Bazley's projection for a perturbed oscillator in three dimensions

(a) A particle in three dimensions has H = −∇² + V with V = V₀ + P, V₀ = r² and P = 6/(r⁴ + 1) (ħ²/2m = 1). E₀ is its lowest energy with angular momentum ℓ = 1. Bound E₀ from below using only matrix elements of 1/P.
(b) As in (a), with P = 12/(r⁴ + 1).

Bounds are rounded outwards (lower ones down, upper ones up). Gaps and percentages come from the rounded numbers as printed.

(a) Writing ψ = rYf(r), with Y a spherical harmonic, makes f a radial function in 5 dimensions, with ∇²f = f″ + 4f′/r and weight r⁴.

With V₀ alone the levels are eₙ = 4n + 5, so E₀ ≥ 5. As P > 0, Cauchy–Schwarz gives P ≥ Σ|φᵢ⟩(M⁻¹)ᵢⱼ⟨φⱼ| over the first few eigenfunctions, with Mᵢⱼ = (φᵢ, φⱼ/P). This leaves all other levels unmoved. Here 1/P = r⁴/6 + 1/6. In units of ‖φ₀‖², integrals are averages over e^(−r²), with ⟨rⁿ⁺²⟩/⟨rⁿ⟩ = (n + 5)/2.

Start with φ₀ = e^(−r²/2):
  M₀₀ = ⟨1/6 + r⁴/6⟩ = 1/6 + 35/24 = 13/8
The lowest level moves to 5 + 8/13 = 73/13, which is under e₁ = 9 and so bounds E₀.

Add φ₁ = (1 − 2r²/5)e^(−r²/2), of energy 9 and squared norm 2/5:
  M₀₁ = ⟨1/6 − r²/15 + r⁴/6 − r⁶/15⟩ = 1/6 − 1/6 + 35/24 − 21/8 = −7/6
  M₁₁ = ⟨1/6 − 2r²/15 + 29r⁴/150 − 2r⁶/15 + 2r⁸/75⟩ = 1/6 − 1/3 + 203/120 − 21/4 + 231/40 = 41/20
On this span the operator is diag(e) + M⁻¹diag(‖φ‖²) = [[17137/2837, 672/2837], [1680/2837, 26469/2837]]. Its characteristic equation 2837E² − 43606E + 159489 = 0 has no root below 5.99, which is under e₂ = 13 and so bounds E₀.

Upper bound. Take f = (1 + r⁴)φ with φ = e^(−r²), where the prefactor cancels the denominator of P. Averaging over the normalized φ², ⟨rⁿ⁺²⟩/⟨rⁿ⟩ = (n + 5)/4, so ⟨r²⟩ = 5/4, ⟨r⁴⟩ = 35/16, ⟨r⁶⟩ = 315/64, ⟨r⁸⟩ = 3465/256 and ⟨r¹⁰⟩ = 45045/1024. Then
  norm = ⟨r⁸ + 2r⁴ + 1⟩ = 3465/256 + 35/8 + 1 = 4841/256
  kinetic = ⟨4r¹⁰ − 16r⁸ + 24r⁶ − 16r⁴ + 4r²⟩ = 45045/256 − 3465/16 + 945/8 − 35 + 5 = 12165/256
  potential = ⟨r¹⁰ + 2r⁶ + 6r⁴ + r² + 6⟩ = 45045/1024 + 315/32 + 105/8 + 5/4 + 6 = 75989/1024
and E₀ ≤ (12165/256 + 75989/1024)/(4841/256) < 6.44.

So 5.99 ≤ E₀ ≤ 6.44, a gap of 37% of the shift that P causes (1.23). Numerically (uncertified) E₀ ≈ 6.227. On the same scale the lower bounds 5.00, 5.61 and 5.99 miss it by 100%, 50% and 19%, and the upper by 17%.

(b) With V₀ alone the levels are eₙ = 4n + 5, so E₀ ≥ 5. Here 1/P = r⁴/12 + 1/12.

Start with φ₀ = e^(−r²/2):
  M₀₀ = ⟨1/12 + r⁴/12⟩ = 1/12 + 35/48 = 13/16
The lowest level moves to 5 + 16/13 = 81/13, which is under e₁ = 9 and so bounds E₀.

Add φ₁ = (1 − 2r²/5)e^(−r²/2), of energy 9 and squared norm 2/5:
  M₀₁ = ⟨1/12 − r²/30 + r⁴/12 − r⁶/30⟩ = 1/12 − 1/12 + 35/48 − 21/16 = −7/12
  M₁₁ = ⟨1/12 − r²/15 + 29r⁴/300 − r⁶/15 + r⁸/75⟩ = 1/12 − 1/6 + 203/240 − 21/8 + 231/80 = 41/40
On this span the operator is diag(e) + M⁻¹diag(‖φ‖²) = [[20089/2837, 1344/2837], [3360/2837, 27405/2837]]. Its characteristic equation 2837E² − 47494E + 192465 = 0 has no root below 6.87, which is under e₂ = 13 and so bounds E₀.

Upper bound. Take f = (1 + r⁴)φ with φ = e^(−3r²/4), where the prefactor cancels the denominator of P. Averaging over the normalized φ², ⟨rⁿ⁺²⟩/⟨rⁿ⟩ = (n + 5)/3, so ⟨r²⟩ = 5/3, ⟨r⁴⟩ = 35/9, ⟨r⁶⟩ = 35/3, ⟨r⁸⟩ = 385/9 and ⟨r¹⁰⟩ = 5005/27. Then
  norm = ⟨r⁸ + 2r⁴ + 1⟩ = 385/9 + 70/9 + 1 = 464/9
  kinetic = ⟨9r¹⁰/4 − 12r⁸ + 41r⁶/2 − 12r⁴ + 9r²/4⟩ = 5005/12 − 1540/3 + 1435/6 − 140/3 + 15/4 = 100
  potential = ⟨r¹⁰ + 2r⁶ + 12r⁴ + r² + 12⟩ = 5005/27 + 70/3 + 140/3 + 5/3 + 12 = 7264/27
and E₀ ≤ (100 + 7264/27)/(464/9) = 2491/348 < 7.159.

So 6.870 ≤ E₀ ≤ 7.159, a gap of 14% of the shift that P causes (2.05). Numerically (uncertified) E₀ ≈ 7.0524. On the same scale the lower bounds 5.000, 6.230 and 6.870 miss it by 100%, 40% and 8.9%, and the upper by 5.2%.